The first electron miniband of a CdTe/CdMgTe superlattice with eight layers in 16.7 nm

At zero in-plane momentum, an electron's envelope u(z) has H = −(d/dz) p (d/dz) + V, with p = (38.1/m) meV nm² for a relative mass m. These model layers repeat without end:

layer | material | d (nm) | V (meV) | m
1 | Cd0.7Mg0.3Te | 1.5 | 360 | 0.12
2 | CdTe | 3.5 | 0 | 0.1
3 | Cd0.9Mg0.1Te | 1.5 | 120 | 0.11
4 | Cd0.7Mg0.3Te | 1.5 | 360 | 0.12
5 | CdTe | 3 | 0 | 0.1
6 | Cd0.9Mg0.1Te | 1.2 | 120 | 0.11
7 | Cd0.7Mg0.3Te | 1.5 | 360 | 0.12
8 | CdTe | 3 | 0 | 0.1

Enclose miniband 1 for all Bloch vectors, in meV.

All bounds are rounded outwards (lower ones down, upper ones up). Widths, gaps and percentages come from the printed bounds.

A free (Neumann) cut lets u jump, so it can only lower the levels. A hard (Dirichlet) one forces u = 0, and can only raise them. Neither leaves any dependence on the Bloch vector. Cutting all eight interfaces leaves boxes with levels V + p(jπ/d)², from j = 0 if free and j = 1 if hard. Here p ≈ 317.5, 381, 346.4, 317.5, 381, 346.4, 317.5, 381 and pπ²/d² ≈ 1393, 307, 1519, 1393, 418, 2374, 1393, 418. Rounded outwards, the free levels start 0, 0 and the hard ones 307, 418.

Cutting through the middles of layers 1, 4 and 7 leaves three wells.

between layers | lowest free levels ≥ | lowest hard levels ≤
1 and 4 | 73.7, 259.2 | 107.6, 402.8
4 and 7 | 85.8 | 134.0
7 and 1 | 93.4 | 186.9

Sorted, these put miniband 1 in [73.7, 107.6] and miniband 2 above 85.8, which doesn't separate them.

Each level is certified by a count. A layer's solution with end values u and w gives ⟨H − E⟩ = a(u² + w²) − 2buw, where q = √(|E − V|/p), a = pq cot qd and b = pq/sin qd (hyperbolic if E < V). Adding these forms gives an exact Schur complement, a cyclic matrix in which neighbouring interfaces couple by −b (the last by +b if u is antiperiodic). So the levels below E number Σ ⌊qd/π⌋, over layers with E > V, plus that matrix's negative pivots (Wittrick–Williams).

By Floquet theory the bottom of miniband 1 is the first periodic level. At E = 80.5, with p and q unrounded in the later columns:

layer | E − V | q | qd | a | b
1 | −279.5 | 0.9383 | 1.407 | 335.8695 | 155.1357
2 | 80.5 | 0.4597 | 1.609 | −6.6597 | 175.2565
3 | −39.5 | 0.3377 | 0.507 | 250.3293 | 221.3219
4 | −279.5 | 0.9383 | 1.407 | 335.8695 | 155.1357
5 | 80.5 | 0.4597 | 1.379 | 34.0117 | 178.4021
6 | −39.5 | 0.3377 | 0.405 | 304.2660 | 280.8851
7 | −279.5 | 0.9383 | 1.407 | 335.8695 | 155.1357
8 | 80.5 | 0.4597 | 1.379 | 34.0117 | 178.4021

From the interface before layer 1, the diagonal is 369.8812, 329.2098, 243.6696, 586.1988, 369.8812, 338.2777, 640.1355, 369.8812 and the corner entry −178.4021. These rounded entries have pivots 370, 264, 127, 202, 251, 211, 267, 0.12, of the same signs as the exact ones, so the count is 0 + 0 = 0 and the bottom is above 80.5.

The top of miniband 1 is the first antiperiodic level. At E = 83.6:

layer | E − V | q | qd | a | b
1 | −276.4 | 0.9330 | 1.400 | 334.64 | 155.64
2 | 83.6 | 0.4684 | 1.639 | −12.28 | 178.89
3 | −36.4 | 0.3242 | 0.486 | 248.83 | 222.05
4 | −276.4 | 0.9330 | 1.400 | 334.64 | 155.64
5 | 83.6 | 0.4684 | 1.405 | 29.81 | 180.94
6 | −36.4 | 0.3242 | 0.389 | 303.05 | 281.48
7 | −276.4 | 0.9330 | 1.400 | 334.64 | 155.64
8 | 83.6 | 0.4684 | 1.405 | 29.81 | 180.94

From the interface before layer 1, the diagonal is 364.45, 322.36, 236.55, 583.47, 364.45, 332.86, 637.69, 364.45 and the corner entry 180.94. These rounded entries have pivots 364, 256, 111, 141, 193, 163, 152, −14.1, of the same signs as the exact ones, so the count is 0 + 1 = 1 and the top is below 83.6.

Bisecting on the same count gives the levels for each choice of cut:

cut at | bottom ≥ | top ≤ | excess over the last row's width | time
every interface | 0 | 307 | 1.0×10⁴% | –
every barrier | 73.7 | 107.6 | 1019% | 0.3 s
middle of layer 1 only | 75.5 | 93.8 | 504% | 0.1 s on average
middle of layer 2 only | 72.0 | 100.7 | 847% | –
middle of layer 3 only | 58.2 | 99.9 | 1276% | –
middle of layer 4 only | 80.21 | 87.50 | 141% | –
middle of layer 5 only | 80.11 | 84.41 | 42% | –
middle of layer 6 only | 65.7 | 83.8 | 497% | –
middle of layer 7 only | 80.21 | 83.69 | 15% | –
middle of layer 8 only | 78.97 | 85.97 | 131% | –
no cut | 80.50 | 83.53 | – | 0.1 s

The free cut in layer 1 loses about 5.0 at the bottom. Adding γu² just after it and subtracting γu² just before it changes nothing in the uncut crystal, but makes the bound 78.74 at γ = 52, 80.47 at γ = 100 and 45.01 at γ = 210 meV nm. These γ are chosen from the uncut crystal's edge state, as about half, once and twice its p(du/dz)/u ≈ 104 there.

With no cut, the bottom is also at most 80.51 and the top at least 83.52, so the width lies in [3.01, 3.03]. Miniband 2 starts in [100.84, 100.85], so the gap above lies in [17.31, 17.33].